Bounds on the magnetization curve of the spin-1/2 Heisenberg antiferromagnet on a bond-depleted simple cubic lattice, J = (1/2, 1/2, 1, 1)

Spins 1/2 sit on an infinite simple cubic lattice with 1/4 of its bonds removed. Its 3D cell has eight sites (A1 to A4, B1 to B4), and A4(1,0,0) is A4 shifted by (1,0,0) cells. Each cell's 18 bonds form four symmetry classes:
class 1, J₁ = 1/2: A1–A4(1,0,0), A2–A3 (making dimers)
class 2, J₂ = 1/2: B1–B3, B1–B3(1,0,0), B2–B4, B2–B4(0,−1,0) (making chains)
class 3, J₃ = 1: A1–A4, A1–A4(1,−1,0), A2–A3(1,0,0), A2–A3(0,−1,0) (making chains)
class 4, J₄ = 1: A1–B1, A1–B4(0,−1,−1), A2–B1, A2–B2, A3–B3, A3–B4, A4–B2(−1,0,−1), A4–B3 (making chains)
H = Σ J Sᵢ·Sⱼ − h Σ Sᶻᵢ counts each bond once, with ħ = 1. Bound the ground-state energy per site e at every h ≥ 0, and the field h* at which all spins become polarized.

Decimal bounds and ranges are rounded outwards (lower ends down, upper ends up). Gaps and the trial energy's size come from the rounded bounds.

Let c₁, c₂, c₃, c₄ be the mean of ⟨S·S⟩ over each class, and m that of ⟨Sᶻ⟩, which by site letter is m = (1/2)m(A) + (1/2)m(B). Then e = (1/8)c₁ + (1/4)c₂ + (1/2)c₃ + c₄ − hm. A piece with total spin T has Tᶻ ≤ T, so any rising line under its levels, plotted against T, is an operator inequality in Tᶻ. Averaged over the piece's symmetry copies, it holds for these means in any state. S₁, S₂, … are a piece's spins as listed, and a sum of spins shares its letter with its quantum number.

The bond A1–A4(1,0,0) has levels −3/4, 1/4 at T = 0, 1, so c₁ ≥ max[−3/4, 2m(A) − 3/4].
The bond B1–B3 likewise gives c₂ ≥ max[−3/4, 2m(B) − 3/4].
The bond A1–A4 likewise gives c₃ ≥ max[−3/4, 2m(A) − 3/4].
The bond A1–B1 likewise gives c₄ ≥ max[−3/4, m(A) + m(B) − 3/4].
(a) On the five-arm star {A1, A4, B1, A4(1,0,0), A4(1,−1,0), B4(0,−1,−1)}, K = S₂+…+S₆ and T = S₁+K give S₁·K = (1/2)T(T+1) − (1/2)K(K+1) − 3/8. Its lowest level for each T is −3/4, −5/4, −7/4, 5/4 at T = 0, 1, 2, 3, and Tᶻ averages to 4m(A) + 2m(B). So
  c₁ + 2c₃ + 2c₄ ≥ max[−7/4, 12m(A) + 6m(B) − 31/4].
(b) On the two-arm star {A1, B1, B4(0,−1,−1)}, K = S₂+S₃ and T = S₁+K give S₁·K = (1/2)T(T+1) − (1/2)K(K+1) − 3/8. Its lowest level for each T is −1, 1/2 at T = 1/2, 3/2, and Tᶻ averages to m(A) + 2m(B). So
  2c₄ ≥ max[−1, (3/2)m(A) + 3m(B) − 7/4].
(c) On the square {A1, B3, A4, B1} (opposite corners first), K = S₁+S₂, L = S₃+S₄ and T = K+L give K·L = (1/2)T(T+1) − (1/2)L(L+1) − (1/2)K(K+1). Its lowest level for each T is −2, −1, 1 at T = 0, 1, 2, and Tᶻ averages to 2m(A) + 2m(B). So
  c₂ + c₃ + 2c₄ ≥ max[−2, 2m(A) + 2m(B) − 2, 4m(A) + 4m(B) − 3].

Minimizing e under these, with c₁ ≤ 1/4, c₂ ≤ 1/4, c₃ ≤ 1/4, c₄ ≤ 1/4, |m(A)| ≤ 1/2 and |m(B)| ≤ 1/2, gives a broken line:
h | optimal c₁, c₂, c₃, c₄ | optimal m(A), m(B) | e ≥
0 to 1 | −1/4, −3/4, −1/4, −1/2 | 1/4, −1/4 | −27/32
1 to 3/2 | −1/4, −1/4, −1/4, −1/2 | 1/4, 0 | −23/32 − (1/8)h
3/2 to 4 | −5/12, −1/12, −5/12, −1/4 | 1/6, 1/3 | −17/32 − (1/4)h
above 4 | 1/4, 1/4, 1/4, 1/4 | 1/2, 1/2 | 15/32 − (1/2)h
As e is concave in h, and its slope is at least −1/2, only the corners need proof, each by a positive combination of the inequalities:
  h = 0: e = (1/8)(c₁ + 2c₃ + 2c₄) + (1/4)c₄ + (1/4)(c₂ + c₃ + 2c₄) ≥ −7/32 − 1/8 − 1/2 = −27/32
  h = 1: e = (1/8)(c₁ + 2c₃ + 2c₄) + (1/4)c₄ + (1/4)(c₂ + c₃ + 2c₄ − 2m(A) − 2m(B)) ≥ −7/32 − 1/8 − 1/2 = −27/32
  h = 3/2: e = (1/4)(c₄ − m(A) − m(B)) + (1/8)(c₁ + 2c₃ + 2c₄) + (1/4)(c₂ + c₃ + 2c₄ − 2m(A) − 2m(B)) ≥ −3/16 − 7/32 − 1/2 = −29/32
  h = 4: e = (1/8)(c₁ − 2m(A)) + (1/4)(c₂ − 2m(B)) + (1/2)(c₃ − 2m(A)) + (1/4)(4c₄ − 3m(A) − 6m(B)) ≥ −3/32 − 3/16 − 3/8 − 7/8 = −49/32

Trial states give upper bounds. In the cone state the spins have azimuth 0° at A1, 0° at A2, 180° at A3, 180° at A4, 180° at B1, 180° at B2, 0° at B3, 0° at B4, advancing by 0°, 0° and 180° per cell along the axes, and one polar angle θ. So e ≤ −(15/32) sin²θ + (15/32) cos²θ − (1/2)h cos θ, which is least at cos θ = (4/15)h, up to 1.
State 1 has all spins up: c₁ = 1/4, c₂ = 1/4, c₃ = 1/4, c₄ = 1/4 and m = 1/2, so e ≤ 15/32 − (1/2)h.

The pieces are added one at a time below. Gaps are relative to 0.468, the size of the trial energy at h = 0. The last column is what the inequalities allow once e is at most the trial energy, before that is rounded.
h | e ≥ from bonds | with (a) | with (b) | with (c) | e ≤ | gap | m over its saturated value
0 | −1.407 | −1.032 | −0.907 | −0.844 | −0.468 (cone) | 80% | ≤ 0.54
1 | −1.407 | −1.032 | −0.969 | −0.844 | −0.535 (cone) | 66% | ≤ 0.67
2 | −1.407 | −1.115 | −1.094 | −1.032 | −0.735 (cone) | 63% | ≤ 0.80
3 | −1.407 | −1.313 | −1.282 | −1.282 | −1.068 (cone) | 46% | 0.22 to 0.93

Above h = 4 the lower bound equals the polarized state's energy, so h* ≤ 4. The cone is lower than that state up to h = 15/4. Small tilts εu, with u = 2, 2, −2, −2, −1, −1, 1, 1 on A1, A2, A3, A4, B1, B2, B3, B4 and reversed with each step along the third axis, do better. As Σ(uᵢ − uⱼ)² is 32, 16, 64 and 72 by class, they change a cell's energy by ε²/2 times hΣSᵢuᵢ² − ΣJSᵢSⱼ(uᵢ − uⱼ)² = 10h − 40, which is negative for h < 4. So h* = 4 exactly.